A characteristic polynomial for a lattice exciton on a cube

The bonds ⟨ij⟩ are 1–2, 1–4, 1–5, 2–3, 2–6, 3–4, 3–7, 4–8, 5–6, 5–8, 6–7, 7–8. An electron hops with amplitude −t and a hole with −t′. They have energy U on the same site and V on bonded sites. Enclose the lowest eigenvalue E₀ for
  (a) t = 3; t′ = 2; U = −2; V = −2
  (b) t = 1; t′ = 4; U = −3; V = −1
  (c) t = 1; t′ = 1; U = −2; V = −2
  (d) t = 2; t′ = 3; U = −8; V = 0

Bounds are rounded outwards (lower ones down, upper ones up). Percentages come from the rounded numbers as printed.

(a) Let ψ depend on the particles' sites, in the order named. No off-diagonal element is positive, so by Perron–Frobenius some ground state is nonnegative and has every symmetry. Up to the site permutations (1 2 3 7 8 5)(4 6), (1 3)(5 7) and (1 6)(4 7), the amplitudes (with their weights) are ψ₁ on [1,1] (8), ψ₂ on [1,2] (24), ψ₃ on [1,3] (24), ψ₄ on [1,7] (8). The weight w counts the configurations that share an amplitude. H is symmetric for the squared norm Σ wψ², and ⟨H⟩ = Σ wψ(Hψ)/Σ wψ². On the amplitudes, H acts as
  (Hψ)₁ = −2ψ₁ − 15ψ₂
  (Hψ)₂ = −5ψ₁ − 2ψ₂ − 10ψ₃
  (Hψ)₃ = −10ψ₂ − 5ψ₄
  (Hψ)₄ = −15ψ₃
The sums of the principal minors, size by size, are −2 − 2 = −4; −71 − 100 − 75 = −246; 200 + 150 + 150 = 500; 5325. So q(x) = det(x − H) = x⁴ + 4x³ − 246x² − 500x + 5325.

Expand about a whole number just below the spectrum: q(−17 + u) = u⁴ − 64u³ + 1284u² − 8320u + 6600. The roots u are real because H is Hermitian, and positive because the signs alternate. With cₖ the coefficient of uᵏ, Σ 1/u = −c₁/c₀ and Σ 1/u² = (c₁² − 2c₀c₂)/c₀², and each sum exceeds the term of the lowest root. Σ 1/u = 208/165 gives E₀ ≥ −16.2068 (Newton's step), and Σ 1/u² = (8320² − 2·6600·1284)/6600² gives E₀ ≥ −17 + 6600/√52273600 ≥ −16.0872. The quotient of the sums is a weighted mean of the roots, so E₀ ≤ −17 + 8320·6600/52273600 ≤ −15.9495. The trial state ψ = (8, 7, 6, 6) has Hψ = (−121, −114, −100, −90) and ⟨H⟩ = (−7744 − 19152 − 14400 − 4320)/(512 + 1176 + 864 + 288) = −5702/355 ≤ −16.0619.

Hence −16.0872 ≤ E₀ ≤ −16.0619, a gap of 0.18% of the trial energy's depth below the best unsymmetrized configuration (at −2). Numerically (uncertified) E₀ ≈ −16.0827, so the upper bound has 82% of the slack.

(b) Now
  (Hψ)₁ = −3ψ₁ − 15ψ₂
  (Hψ)₂ = −5ψ₁ − ψ₂ − 10ψ₃
  (Hψ)₃ = −10ψ₂ − 5ψ₄
  (Hψ)₄ = −15ψ₃
The minors add to −3 − 1 = −4; −72 − 100 − 75 = −247; 300 + 225 + 75 = 600; 5400. So q(x) = x⁴ + 4x³ − 247x² − 600x + 5400.

Now q(−16 + u) = u⁴ − 60u³ + 1097u² − 6008u + 920. Σ 1/u = 751/115 gives E₀ ≥ −15.8469, and Σ 1/u² = (6008² − 2·920·1097)/920² gives E₀ ≥ −16 + 920/√34077584 ≥ −15.8425. Their quotient gives E₀ ≤ −16 + 6008·920/34077584 ≤ −15.8378. The trial state ψ = (8, 7, 6, 6) has Hψ = (−129, −107, −100, −90) and ⟨H⟩ = (−8256 − 17976 − 14400 − 4320)/(512 + 1176 + 864 + 288) = −5619/355 ≤ −15.8281.

Hence −15.8425 ≤ E₀ ≤ −15.8378, a gap of 0.037% of the upper bound's depth below the best unsymmetrized configuration (at −3). Numerically E₀ ≈ −15.84237, so the upper bound has 97% of the slack.

(c) Now
  (Hψ)₁ = −2ψ₁ − 6ψ₂
  (Hψ)₂ = −2ψ₁ − 2ψ₂ − 4ψ₃
  (Hψ)₃ = −4ψ₂ − 2ψ₄
  (Hψ)₄ = −6ψ₃
The minors add to −2 − 2 = −4; −8 − 16 − 12 = −36; 32 + 24 + 24 = 80; 96. So q(x) = x⁴ + 4x³ − 36x² − 80x + 96.

Now q(−8 + u) = u⁴ − 28u³ + 252u² − 784u + 480. Σ 1/u = 49/30 gives E₀ ≥ −7.3878, and Σ 1/u² = (784² − 2·480·252)/480² gives E₀ ≥ −8 + 480/√372736 ≥ −7.2138. Their quotient gives E₀ ≤ −8 + 784·480/372736 ≤ −6.9903. The trial state ψ = (8, 7, 5, 4) has Hψ = (−58, −50, −36, −30) and ⟨H⟩ = (−3712 − 8400 − 4320 − 960)/(512 + 1176 + 600 + 128) = −1087/151 ≤ −7.1986.

Hence −7.2138 ≤ E₀ ≤ −7.1986, a gap of 0.29% of the trial energy's depth below the best unsymmetrized configuration (at −2). Numerically E₀ ≈ −7.1996, so the lower bound has 93% of the slack.

(d) Now
  (Hψ)₁ = −8ψ₁ − 15ψ₂
  (Hψ)₂ = −5ψ₁ − 10ψ₃
  (Hψ)₃ = −10ψ₂ − 5ψ₄
  (Hψ)₄ = −15ψ₃
The minors add to −8; −75 − 100 − 75 = −250; 800 + 600 = 1400; 5625. So q(x) = x⁴ + 8x³ − 250x² − 1400x + 5625.

Now q(−17 + u) = u⁴ − 60u³ + 1076u² − 5616u + 1392. Σ 1/u = 117/29 gives E₀ ≥ −16.7522, and Σ 1/u² = (5616² − 2·1392·1076)/1392² gives E₀ ≥ −17 + 1392/√28543872 ≥ −16.7395. Their quotient gives E₀ ≤ −17 + 5616·1392/28543872 ≤ −16.7261. The trial state ψ = (9, 5, 4, 4) has Hψ = (−147, −85, −70, −60) and ⟨H⟩ = (−10584 − 10200 − 6720 − 1920)/(648 + 600 + 384 + 128) = −1839/110 ≤ −16.7181.

Hence −16.7395 ≤ E₀ ≤ −16.7261, a gap of 0.15% of the upper bound's depth below the best unsymmetrized configuration (at −8). Numerically E₀ ≈ −16.7393, so the upper bound has 99% of the slack.